A few dressed operators in place of all of T1 and T2: 8 electrons in 7 orbitals of Fe(CO)F₃⁻ with its C–O bond stretched to 1.30 Å

Fe(CO)F₃⁻, tetrahedral at the metal, with its C–O bond stretched from 1.15 to 1.30 Å. We keep 8 electrons in 7 localized RHF/def2-SVP orbitals, and freeze the other 60. Filled in the mean field: 1 = sp(C), 2 = πz(C–O), 3 = πx(C–O), 4 = d(Fe). Empty: 5 = πz*(C–O), 6 = πx*(C–O), 7 = sd(Fe).

H = Σ h_pq E_pq + ½ Σ (pq|rs)(E_pq E_rs − δ_qr E_ps), where E_pq = a_p†a_q + b_p†b_q, and a and b annihilate up and down electrons. Our bounds are for this finite model, defined by these rounded integrals, with h_pq = h_qp, (pq|rs) = (qp|rs) = (rs|pq) and all others zero. Repulsion integrals under 2 were replaced by their mean field. All energies are in millihartree.
h11 = −3378, h22 = −3304, h33 = −3304, h44 = −2752, h55 = −2973, h66 = −3008, h77 = −1959, h13 = 1, h16 = −3, h17 = 128, h24 = −18, h25 = 61, h36 = 58, h45 = −80, h67 = −1
(11|11) = 670, (11|22) = 335, (11|33) = 336, (11|44) = 381, (11|55) = 508, (11|66) = 510, (11|77) = 303, (22|22) = 638, (22|33) = 582, (22|44) = 198, (22|55) = 464, (22|66) = 441, (22|77) = 173, (33|33) = 635, (33|44) = 197, (33|55) = 437, (33|66) = 470, (33|77) = 173, (44|44) = 834, (44|55) = 309, (44|66) = 295, (44|77) = 557, (55|55) = 533, (55|66) = 492, (55|77) = 248, (66|66) = 540, (66|77) = 243, (77|77) = 443
(12|12) = 13, (13|13) = 13, (14|14) = 13, (15|15) = 69, (16|16) = 70, (17|17) = 8, (23|23) = 27, (24|24) = 4, (25|25) = 121, (26|26) = 11, (35|35) = 11, (36|36) = 124, (45|45) = 47, (46|46) = 3, (47|47) = 15, (56|56) = 22, (57|57) = 2, (67|67) = 2
(11|17) = −26, (11|24) = 20, (11|25) = 101, (11|36) = 102, (11|45) = 36, (22|24) = −10, (22|25) = −123, (22|36) = −105, (22|45) = 48, (33|24) = −8, (33|25) = −103, (33|36) = −122, (33|45) = 44, (44|16) = 2, (44|17) = −51, (44|24) = −16, (44|25) = 47, (44|36) = 45, (44|45) = −135, (44|67) = 2, (55|17) = −12, (55|24) = 12, (55|25) = 37, (55|36) = 28, (55|45) = 47, (66|17) = −12, (66|24) = 9, (66|25) = 26, (66|36) = 37, (66|45) = 41, (77|17) = −32, (77|24) = −8, (77|25) = 33, (77|36) = 33, (77|45) = −78
(12|14) = 10, (12|15) = 28, (13|16) = 29, (14|15) = 23, (14|57) = 2, (15|47) = 4, (15|57) = 2, (16|67) = 3, (17|25) = −5, (17|36) = −5, (17|45) = 11, (23|26) = −9, (23|35) = −9, (23|46) = 2, (23|56) = 14, (24|25) = 17, (24|36) = 14, (24|45) = 8, (25|36) = 100, (25|45) = 4, (26|34) = 2, (26|35) = 11, (26|56) = 5, (34|35) = 2, (35|56) = 5, (46|56) = 4, (47|57) = −2

Can we bound the energy E of the lowest singlet to within 0.4 with a few well-chosen sums of cubic operators? The variational 2-RDM (two-electron reduced density matrix) lower bound, or bootstrap, is a semidefinite program. Its unknowns are the one- and two-body moments (expectation values), and it minimizes ⟨H⟩ under conditions that the true state meets. The moments that it finds, the minimizer, need not be those of any state. They can be taken real, and averaged over spin rotations and the changes of orbitals' signs that leave H unchanged. We start with the sum rules ⟨N⟩ = 8, ⟨E_pq N⟩ = 8⟨E_pq⟩ and ⟨S²⟩ = 0, and with ⟨O†O⟩ ≥ 0 for every O that removes two electrons (the P condition), adds two (Q) or moves one (G). The three-index conditions T1 and T2 are large, so we impose them only on a few chosen operators, such as eigenvectors of their matrices at the current minimizer. Each can give a separate inequality, or a row of a small matrix, which covers their combinations too. At each step we try further conditions, shortlist them by their results, and from that list keep the cheapest that meets the target, or else the cheapest that gains at least nine tenths as much as the best.

For orbital 1, say, α1 = a1†a1, β1 = b1†b1, α1′ = 1 − α1, n1 = E11, m1 = 2 − n1, S1 is its spin, and z1 and d1 project on zero and double occupation. A configuration lists the number of electrons in each orbital. The upper bound comes from a trial state, here the lowest singlet eigenvector, at −14795.872. Its main configurations, with their weights rounded down, are 2222000 92.6%, 2112110 2.6%, 2202020 1.3%, 2022200 1.2%, 0222020 0.36%, 0222200 0.35%. Numbers are computed in floating point unless they are called proved. Proved bounds are rounded outwards. Unproved energies and gains can be off by 1 in their last digit, as we round them so that they add up. Working uses the printed numbers, an expectation value given without working uses the unrounded moments, and a 0 may be a small number rounded.

Step 1. P, Q and G give −14802.984, which leaves a gap of 7.112. We show a few of the moments, rounded, in units of 10⁻⁴. We mostly pick ones that differ a lot from the trial state's, or that a test below depends on.
moment | meaning | trial state | minimizer
m4 | holes in d(Fe) | 40 | 217
n7 | electrons in sd(Fe) | 18 | 170
m4n7 | holes in d(Fe) times electrons in sd(Fe) | 27 | 331
n5n7 | electrons in πz*(C–O) times electrons in sd(Fe) | 10 | 300
n6n7 | electrons in πx*(C–O) times electrons in sd(Fe) | 2 | 311
E54² | a pair from d(Fe) to πz*(C–O) | −618 | −1503
E63² | a pair from πx(C–O) to πx*(C–O) | −2248 | −2574
Against the trial state, the minimizer changes the terms of H that move no electrons by +9.10. Among the others, it saves most on moving a pair from d(Fe) to πz*(C–O) (−4.16), then a pair from πx(C–O) to πx*(C–O) (−4.04), then a pair from πz(C–O) to πz*(C–O) (−3.00).
With K = n5 + n6 + n7 electrons excited, ⟨K(K − 1)⟩/⟨K⟩ would be 1 for double excitations alone. It is 1.07 in the trial state and 1.91 in the minimizer, whose excitations come in larger bunches.

Erdahl's T1 condition is ⟨O†O + OO†⟩ ≥ 0 for any sum O of products of three annihilators. The three-body terms cancel. T2 is like T1, but for products of a creator followed by two annihilators.
We count one eigenvector for each spin multiplet, and mark the quartets with a star. T1's lowest eigenvalues are −84, −70, −69, −65, −58, −57, −56, −52, −50, −44, −42. T2's lowest eigenvalues are −124, −113, −112, −111, −108, −108, −105, −87, −87, −86, −82. The lowest eigenvector of T2 begins 0.32 a5†b5a5 − 0.32 b4†b5b4 − 0.30 a4†b5a4 + 0.22 b6†b5b3 + 0.22 a5†a5b2. These terms carry 39% of its weight, and on their own give ⟨O†O + OO†⟩ = 3676, so the small terms are what makes it negative.

To find the numbered tests, we scan thousands of simple three-index inequalities at the minimizer, and pick a few that it breaks, favouring short ones with a large estimated gain.

(1) This tests the amplitude for moving a pair from d(Fe) to πz*(C–O) with the T1 operators u = a4b4a7 and v = a5b5a7, writing (u,v) for ⟨u†v + vu†⟩.
(u,u) = ⟨α4β4α7 + α4′β4′α7′⟩ = ⟨½ n7 + z4 − ½ m4n7⟩ = ½(170) + 80 − ½(331) = −0.5, which is already impossible
(v,v) = ⟨α5β5α7 + α5′β5′α7′⟩ = ⟨1 − n5 − ½ n7 + d5 + ½ n5n7⟩ = 10000 − 832 − ½(170) + 263 + ½(300) = 9496
(u,v) = ⟨a5†b5†b4a4⟩ = ⟨½ E54²⟩ = ½(−1503) = −751.5
For O = 14u + v, (O,O) = 196(−0.5) + 9496 + 28(−751.5) = −11644, which is impossible. The trial state gives 2965.

T2′ extends T2 by letting each of its two squares add its own single annihilators, on any of the same orbitals, to O. Three sets in braces give the orbitals for each of O's three factors. Eigenvectors halfway to the trial state are taken at the mean of its moments and the minimizer's. Hastings's perturbative operators are [T, a_p] for empty p and [T†, a_p] for filled p, where T = ½ Σ (pi|qj) E_pi E_qj/(ε_i + ε_j − ε_p − ε_q), over filled i, j and empty p, q, has the double excitations of first-order perturbation theory, and ε is the diagonal of the Fock matrix.
A condition's cost is its number of Lagrange multipliers: one for an equation or inequality, and r(r + 1)/2 for each spin block with r rows, which makes 3724 for P, Q and G. Its gain is the rise in the bound when we add it and solve again.
To search for good orbitals for a type of condition, we estimate the gains of many choices, solve with up to three of the most promising, and list the best. Other candidates may just take the orbitals of a numbered test. In all we solve with 13 conditions, and list 12.
condition | cost | gain
lowest T2 eigenvector | 1 | 0.699
(1) with any coefficients | 3 | 0.926
9 lowest T1 eigenvectors as separate inequalities | 9 | 1.086
9 lowest T2 eigenvectors as separate inequalities | 9 | 1.562
18 lowest T2 eigenvectors as separate inequalities | 18 | 1.741
9 lowest T1 eigenvectors as one matrix | 45 | 1.443
9 lowest T1 eigenvectors halfway to the trial state as one matrix | 45 | 2.113
9 lowest T2 eigenvectors as one matrix | 45 | 1.928
T1 on {7}{4,5}{1,3,4,5,7} | 120 | 1.612
18 lowest T1 eigenvectors as one matrix | 171 | 1.879
T2′ on the commutators [H, a_p] | 231 | 0.276
T2′ on the perturbative operators | 231 | 0.242
We keep the 9 lowest T1 eigenvectors halfway to the trial state as one matrix, and the gap falls to 4.999.

Step 2.
moment | meaning | trial state | minimizer
n7 | electrons in sd(Fe) | 18 | 109
z1 | sp(C) empty | 80 | 102
m4n6 | holes in d(Fe) times electrons in πx*(C–O) | 5 | 196
S1·S5 | spin correlation of sp(C) and πz*(C–O) | 2 | 21
E63² | a pair from πx(C–O) to πx*(C–O) | −2248 | −2507
⟨K(K − 1)⟩/⟨K⟩ is 1.67, against 1.07 in the trial state.

T1's lowest eigenvalues are −57, −53, −50, −49, −39, −36, −28, −27, −24, −22, −21. T2's lowest eigenvalues are −93, −92, −83, −82, −78, −77, −75, −74, −68, −68, −66.

(2) This tests the spins and occupations of sp(C) and πz*(C–O) with the T2′ operators u = a1E15 and v = m1a5.
(u,u) = ⟨m1 − z1 − 2 S1·S5⟩ = 214 − 102 − 2(21) = 70
(v,v) = ⟨m1 + 2 z1⟩ = 214 + 2(102) = 418
(u,v) = ⟨½ m1 + z1⟩ = ½(214) + 102 = 209
For O = 2u − v, (O,O) = 4(70) + 418 − 4(209) = −138, which is impossible. The trial state gives 11.9.

We solve with 11 conditions, and list 10.
condition | cost | gain
lowest T1 eigenvector | 1 | 0.500
lowest T2 eigenvector | 1 | 1.168
(2) alone | 1 | 0.257
9 lowest T1 eigenvectors as separate inequalities | 9 | 0.860
9 lowest T2 eigenvectors as separate inequalities | 9 | 1.340
18 lowest T2 eigenvectors as separate inequalities | 18 | 1.447
9 lowest T1 eigenvectors as one matrix | 45 | 0.896
9 lowest T2 eigenvectors as one matrix | 45 | 1.437
T2 on {1,7}†{1}{4,5,6} | 99 | 0.444
9 lowest T1 eigenvectors in one matrix with those kept | 171 | 1.089
We keep the 9 lowest T2 eigenvectors as separate inequalities, and the gap falls to 3.659.

Step 3.
moment | meaning | trial state | minimizer
m1n7 | holes in sp(C) times electrons in sd(Fe) | 9 | 89
m4n7 | holes in d(Fe) times electrons in sd(Fe) | 27 | 80
n6n7 | electrons in πx*(C–O) times electrons in sd(Fe) | 2 | 84
E63² | a pair from πx(C–O) to πx*(C–O) | −2248 | −2437
E52E63 | electrons from πz(C–O) to πz*(C–O) and from πx(C–O) to πx*(C–O) | −3044 | −3140
⟨K(K − 1)⟩/⟨K⟩ is 1.25, against 1.07 in the trial state.

T1's lowest eigenvalues are −20, −20, −18, −17, −15, −14, −14, −13*, −13, −11, −9.6. T2's lowest eigenvalues are −41, −33, −32, −30, −29, −28, −28, −27, −26, −26, −23. The lowest eigenvector of T2 begins 0.50 a1†b1a1 − 0.37 b7†b7b1 − 0.34 a7†a7b1 + 0.27 a6†a6b1 + 0.26 b6†b6b1. These terms carry 64% of its weight, and on their own give ⟨O†O + OO†⟩ = 2379.

(3) This tests the spins and occupations of sp(C), d(Fe) and sd(Fe) with the T1 operators u = a1a4b7 and v = b1a4a7.
(u,u) = ⟨α1α4β7 + α1′α4′β7′⟩ = ⟨½ n7 + ¼ m1m4 − ¼ m1n7 − ¼ m4n7 + ⅓ S1·S4 − ⅓ S1·S7 − ⅓ S4·S7⟩ = ½(48) + ¼(26) − ¼(89) − ¼(80) + ⅓(−3) − ⅓(−5) − ⅓(4) ≈ −12.4, which is already impossible
(v,v) = ⟨β1α4α7 + β1′α4′α7′⟩ = ⟨½ n7 + ¼ m1m4 − ¼ m1n7 − ¼ m4n7 − ⅓ S1·S4 − ⅓ S1·S7 + ⅓ S4·S7⟩ = ½(48) + ¼(26) − ¼(89) − ¼(80) − ⅓(−3) − ⅓(−5) + ⅓(4) = −7.75, which is already impossible
(u,v) = ⟨−a1†b7†b1a7⟩ = ⟨⅔ S1·S7⟩ = ⅔(−5) ≈ −3.3
For O = u + v, (O,O) = −12.4 + (−7.75) + 2(−3.3) = −26.75, which is impossible. The trial state gives 0.9.

We solve with 13 conditions, and list 11.
condition | cost | gain
T1 on {1}{4}{7} | 4 | 0.190
9 lowest T1 eigenvectors as separate inequalities | 9 | 0.317
9 lowest T2 eigenvectors as separate inequalities | 9 | 0.522
18 lowest T1 eigenvectors as separate inequalities | 18 | 0.324
9 lowest T1 eigenvectors as one matrix | 37 | 0.382
9 lowest T2 eigenvectors as one matrix | 45 | 0.740
9 lowest T1 eigenvectors in one matrix with those kept | 154 | 0.481
18 lowest T2 eigenvectors as one matrix | 171 | 0.854
9 lowest T2 eigenvectors in one matrix with those kept | 171 | 0.950
T2 on {1,6}†{1,4}{5,7} | 172 | 0.215
T2′ on the perturbative operators | 231 | 0.011
We keep the 9 lowest T2 eigenvectors in one matrix with those kept, and the gap falls to 2.709.

Step 4.
moment | meaning | trial state | minimizer
m2 | holes in πz(C–O) | 606 | 648
n7 | electrons in sd(Fe) | 18 | 39
z1 | sp(C) empty | 80 | 85
S1·S5 | spin correlation of sp(C) and πz*(C–O) | 2 | 7
E52E63 | electrons from πz(C–O) to πz*(C–O) and from πx(C–O) to πx*(C–O) | −3044 | −3128
Against the trial state, the minimizer changes the terms of H that move no electrons by +2.81. Among the others, it saves most on moving two electrons from πz(C–O) and πx(C–O) to πz*(C–O) and πx*(C–O) (−1.81), then a pair from πx(C–O) to πx*(C–O) (−1.29), then a pair from πz(C–O) to πz*(C–O) (−1.25).

T1's lowest eigenvalues are −10, −9.2, −8.1, −8.0, −7.8, −7.7, −7.7*, −6.6, −6.0, −5.2, −4.8. T2's lowest eigenvalues are −20, −19, −18, −16, −16, −15, −15, −14, −14, −14, −14. The lowest eigenvector of T2 begins 0.31 a6†b5a5 − 0.30 a5†b6a2 + 0.29 a3†b6a3 − 0.28 a1†b6a1 + 0.27 a3†b5a2. These terms carry 42% of its weight, and on their own give ⟨O†O + OO†⟩ = 63.

(4) This tests the spins and occupations of sp(C), πz*(C–O) and sd(Fe) with the T2 operators u = b1†a1b5 and v = b7†b5a7.
(u,u) = ⟨α1β1′β5 + α1′β1β5′⟩ = ⟨½ m1 − z1 − ⅔ S1·S5⟩ = ½(175) − 85 − ⅔(7) ≈ −2.2, which is already impossible
(v,v) = ⟨β5α7β7′ + β5′α7′β7⟩ = ⟨½ n7 − d7 − ⅔ S5·S7⟩ = ½(39) − 10 − ⅔(−8) ≈ 14.8
(u,v) = ⟨a1†b7†b1a7⟩ = ⟨−⅔ S1·S7⟩ = −⅔(−6) = 4
For O = 4u − v, (O,O) = 16(−2.2) + 14.8 − 8(4) ≈ −52, which is impossible. The trial state gives 29.2.

condition | cost | gain
(4) with any coefficients | 3 | 0.028
9 lowest T1 eigenvectors as separate inequalities | 9 | 0.206
9 lowest T2 eigenvectors as separate inequalities | 9 | 0.283
9 lowest T1 eigenvectors as one matrix | 37 | 0.266
9 lowest T1 eigenvectors halfway to the trial state as one matrix | 37 | 0.363
9 lowest T2 eigenvectors as one matrix | 45 | 0.457
9 lowest T2 eigenvectors halfway to the trial state as one matrix | 45 | 0.725
T2 on {1,4}†{5}{1,2,4} | 99 | 0.077
9 lowest T1 eigenvectors in one matrix with those kept | 154 | 0.385
9 lowest T2 eigenvectors in one matrix with those kept | 378 | 0.725
We keep the 9 lowest T2 eigenvectors halfway to the trial state as one matrix, and the gap falls to 1.984.

Step 5.
moment | meaning | trial state | minimizer
m4 | holes in d(Fe) | 40 | 64
n7 | electrons in sd(Fe) | 18 | 38
z1 | sp(C) empty | 80 | 83
S1·S4 | spin correlation of sp(C) and d(Fe) | −3 | −7
E52E63 | electrons from πz(C–O) to πz*(C–O) and from πx(C–O) to πx*(C–O) | −3044 | −3159

T1's lowest eigenvalues are −13, −9.2, −7.7, −7.3, −6.3, −5.8, −5.6, −5.1*, −4.7, −3.6, −3.2. T2's lowest eigenvalues are −16, −16, −15, −15, −14, −13, −13, −13, −12, −12, −11.

(5) This tests the spins and occupations of sp(C), d(Fe) and sd(Fe) with the T2 operators u = b1†a1a4 and v = b7†a4a7.
(u,u) = ⟨α1β1′α4 + α1′β1α4′⟩ = ⟨½ m1 − z1 + ⅔ S1·S4⟩ = ½(174) − 83 + ⅔(−7) ≈ −0.7, which is already impossible
(v,v) = ⟨α4α7β7′ + α4′α7′β7⟩ = ⟨½ n7 − d7 + ⅔ S4·S7⟩ = ½(38) − 9 + ⅔(3) = 12
(u,v) = ⟨a1†b7†b1a7⟩ = ⟨−⅔ S1·S7⟩ = −⅔(−8) ≈ 5.3
For O = 3u − v, (O,O) = 9(−0.7) + 12 − 6(5.3) = −26.1, which is impossible. The trial state gives 6. Mixing in 26.1/32.1 ≈ 81% of the trial state would repair it, so alone it can close at most that much of the gap.

condition | cost | gain
lowest T1 eigenvector | 1 | 0.026
(5) alone | 1 | 0.030
9 lowest T1 eigenvectors as separate inequalities | 9 | 0.104
9 lowest T2 eigenvectors as separate inequalities | 9 | 0.141
9 lowest T1 eigenvectors as one matrix | 37 | 0.199
9 lowest T2 eigenvectors as one matrix | 45 | 0.176
9 lowest T2 eigenvectors halfway to the trial state as one matrix | 45 | 0.261
T1 on {7}{4,5,7}{1,2,4,5} | 151 | 0.178
9 lowest T1 eigenvectors in one matrix with those kept | 154 | 0.317
9 lowest T2 eigenvectors in one matrix with those kept | 666 | 0.652
We keep the 9 lowest T2 eigenvectors in one matrix with those kept, and the gap falls to 1.332.

Step 6.
moment | meaning | trial state | minimizer
m4 | holes in d(Fe) | 40 | 66
n7 | electrons in sd(Fe) | 18 | 34
m4n7 | holes in d(Fe) times electrons in sd(Fe) | 27 | 59
E54m4 | an electron from d(Fe) to πz*(C–O), times holes in d(Fe) | −5 | −11
E63E25 | electrons from πx(C–O) to πx*(C–O) and from πz*(C–O) to πz(C–O) | 838 | 816

T1's lowest eigenvalues are −7.4, −6.6, −6.1, −5.0, −3.7, −3.6, −3.2, −3.1*, −2.8*, −2.6, −2.1*. T2's lowest eigenvalues are −12, −9.6, −9.6, −9.4, −9.0, −8.1, −7.9, −7.8*, −7.7*, −6.9, −6.8. The lowest eigenvector of T2 begins 0.29 b2†b5b2 + 0.28 b3†b6b2 − 0.26 a1†b5a1 + 0.23 a3†a6b2 + 0.22 b6†b6b5. These terms carry 33% of its weight, and on their own give ⟨O†O + OO†⟩ = 164.

(6) This tests the amplitude for moving an electron from d(Fe) to πz*(C–O) with the T1 operators u = a4b4a7, v = b4a5a7 and w = a2b2a7.
(u,u) = ⟨α4β4α7 + α4′β4′α7′⟩ = ⟨½ n7 + z4 − ½ m4n7⟩ = ½(34) + 17 − ½(59) = 4.5
(v,v) = ⟨β4α5α7 + β4′α5′α7′⟩ = ⟨½ m4 − ¼ m4n5 − ¼ m4n7 + ¼ n5n7 − ⅓ S4·S5 − ⅓ S4·S7 + ⅓ S5·S7⟩ = ½(66) − ¼(65) − ¼(59) + ¼(32) − ⅓(−13) − ⅓(2) + ⅓(−8) = 11
(w,w) = ⟨α2β2α7 + α2′β2′α7′⟩ = ⟨½ n7 + z2 − ½ m2n7⟩ = ½(34) + 146 − ½(11) = 157.5
(u,v) = ⟨a5†a4β4′ − a5†a4α7⟩ = ⟨½ E54m4 − ⅙ E54n7 + ⅙ E74E57⟩ = ½(−11) − ⅙(10) + ⅙(−8) = −8.5
(u,w) = ⟨a4†b4†b2a2⟩ = ⟨½ E42²⟩ = ½(51) = 25.5
(v,w) = ⟨−a5†b4†b2a2⟩ = ⟨−½ E42E52⟩ = −½(9) = −4.5
For O = 7u + 4v − w, (O,O) = 49(4.5) + 16(11) + 157.5 + 56(−8.5) − 14(25.5) − 8(−4.5) = −243, which is impossible. The trial state gives 164.

We solve with 11 conditions, and list 10.
condition | cost | gain
(6) with any coefficients | 6 | 0.027
9 lowest T1 eigenvectors as separate inequalities | 9 | 0.122
9 lowest T2 eigenvectors as separate inequalities | 9 | 0.130
17 lowest T1 eigenvectors as separate inequalities | 17 | 0.122
9 lowest T1 eigenvectors as one matrix | 31 | 0.131
9 lowest T2 eigenvectors as one matrix | 31 | 0.189
18 lowest T2 eigenvectors as one matrix | 126 | 0.204
T2 on {1,5}†{1,4}{1,7} | 126 | 0.034
9 lowest T1 eigenvectors in one matrix with those kept | 139 | 0.228
9 lowest T2 eigenvectors in one matrix with those kept | 949 | 0.309
We keep the 9 lowest T2 eigenvectors in one matrix with those kept, and the gap falls to 1.023.

We stop here, at our limit of six steps.

These six additions cost 1885, and fall short of the target. Leaving out each addition in turn would lose 0.286, 0.000, 0.000, 0.000, 0.000 and 0.309. For comparison, P, Q and G would leave 2.651 with all of T1 at a cost of 6958, or 0.138 with all of T2′ at a cost of 74781.

For the conditions that we kept, the Lagrange multipliers write H as a constant plus terms with nonnegative expectation values (a sum-of-squares certificate, too long to print). Rounding them and the trial state, checking in exact arithmetic and rounding the result outwards proves −14796.896 ≤ E ≤ −14795.871.
Evaluating the certificate in the trial state shows where the remaining gap is, rounded so as to add up: 0.022 in P, 0.113 in Q, 0.266 in G, 0.117 in step 1's addition, 0.026 in step 5's addition and 0.479 in step 6's addition. The other conditions have under 0.001 each.